Ring puckering of 1,2-disiletane

Let x measure the puckering of the four-membered ring in 1,2-disiletane (SMILES C1C[SiH2][SiH2]1), as mass-weighted distance from planarity along a relaxed path, in units of 2.4 √u Å. In cm⁻¹, on the whole line,

H = −2.93 d²/dx² + V, V = −1430.1x² + 590.3x⁴.

V was fitted to MP2/def2-TZVP energies for |x| ≤ 1.6 (rms error 20 cm⁻¹); the rounded numbers define H. Bound the lowest even and odd levels, E₀ and E₁, and their difference δ. All claims are about this model, not about experiment.

Bounds, including derived ones and any figure marked "at most", are rounded outwards (lower ones down, upper ones up). Ratios and the percentage come from the printed numbers.

V has minima of −866.16 at x = ±1.101, with harmonic quantum 183.1. A tangent to V as a function of x² is an oscillator that lies under it:

V ≈ −866.77 + 0.503856x² + 590.3(x² − 1.21176)².

Dropping the last term gives E₀ ≥ −865.6, from −866.77 + √(2.93·0.503856). That falls short of the best upper bound below by 99% of the zero-point energy, 90.29. The tangent at x² = 1.215 gives E₁ ≥ −860.8, from −871.42 + 3√(2.93·4.329).

Bazley and Fox keep part of what was dropped: R² ≥ RPR for any projector P. For that take

V = −3400.128 + 1403.34x² + 590.3(x² − 2.4)².

Its oscillator has states |n⟩ at −3400.128 + 64.1232(2n + 1), and R = x² − 2.4 has ⟨n|R|n⟩ = 0.02285(2n + 1) − 2.4 and ⟨n + 2|R|n⟩ = 0.02285√((n + 1)(n + 2)). The rest of V is 590.3R². With P on the first N states of a given parity, only finitely many levels move. For N = 1, R|0⟩ = −2.377|0⟩ + 0.03231|2⟩, so the even block is

[−0.3, −45.3; −45.3, −3078.9],

with lowest eigenvalue at least −3080; the first unmoved even level is −2823. The smaller of the two bounds E₀, and is still below the tangent bound. Upper ends in the table are Ritz values in the same N + 1 states.

The width, and δ, are taken from the bounds on E₀ and E₁ before rounding.

N | E₀ | width of E₀ | δ | time
1 | [−3080, −84] | 3000 | ≤ 3000 | 20 ms
5 | [−2057, −562] | 1500 | ≤ 1500 | 20 ms
10 | [−822, −773] | 48 | ≤ 47 | 20 ms
15 | [−775.86753, −775.86731] | 0.00020 | ≤ 0.00021 | 30 ms
20 | [−775.8673286, −775.8673285] | 1.1×10⁻⁸ | [1.7×10⁻⁸, 3.9×10⁻⁸] | 30 ms
25 | [−775.8673286, −775.8673285] | 1.7×10⁻¹² | [2.68922×10⁻⁸, 2.68943×10⁻⁸] | 40 ms

The two brackets separate at N = 20. At N = 10 the lower bound on E₀ is off by at most 47 and the upper one by at most 2.9. The last row also gives E₂ in [−600.58907, −600.58906] and E₃ in [−600.58907, −600.58906]. Since E₀ < V(0) = 0, the ground state of 1,2-disiletane dips at planarity; the higher eigenvalues of the last row's matrices show that exactly 12 levels lie below the barrier. The splitting is 806.20 to 806.28 Hz. The semiclassical estimate 183.1·exp(−21.510)/√(eπ) = 2.85×10⁻⁸, with the barrier integral at the harmonic level, is 1.06 times δ.

With the same V and other masses, and R chosen afresh for each:

change | kinetic coefficient | N | E₀ | δ | lower end/2.68922×10⁻⁸
D for H throughout | 1.84 | 36 | [−794.398, −794.397] | [3.2593×10⁻¹¹, 3.2594×10⁻¹¹] | 0.00121
T for H throughout | 1.35 | 40 | [−804.594, −804.593] | [1.4655×10⁻¹³, 1.4656×10⁻¹³] | 5.45×10⁻⁶

Gaps and ratios use the printed bounds unless stated. Intermediate decimals and uncertified values are each rounded from full precision. The final bounds are the row N = 25, and the worked block is the row N = 1.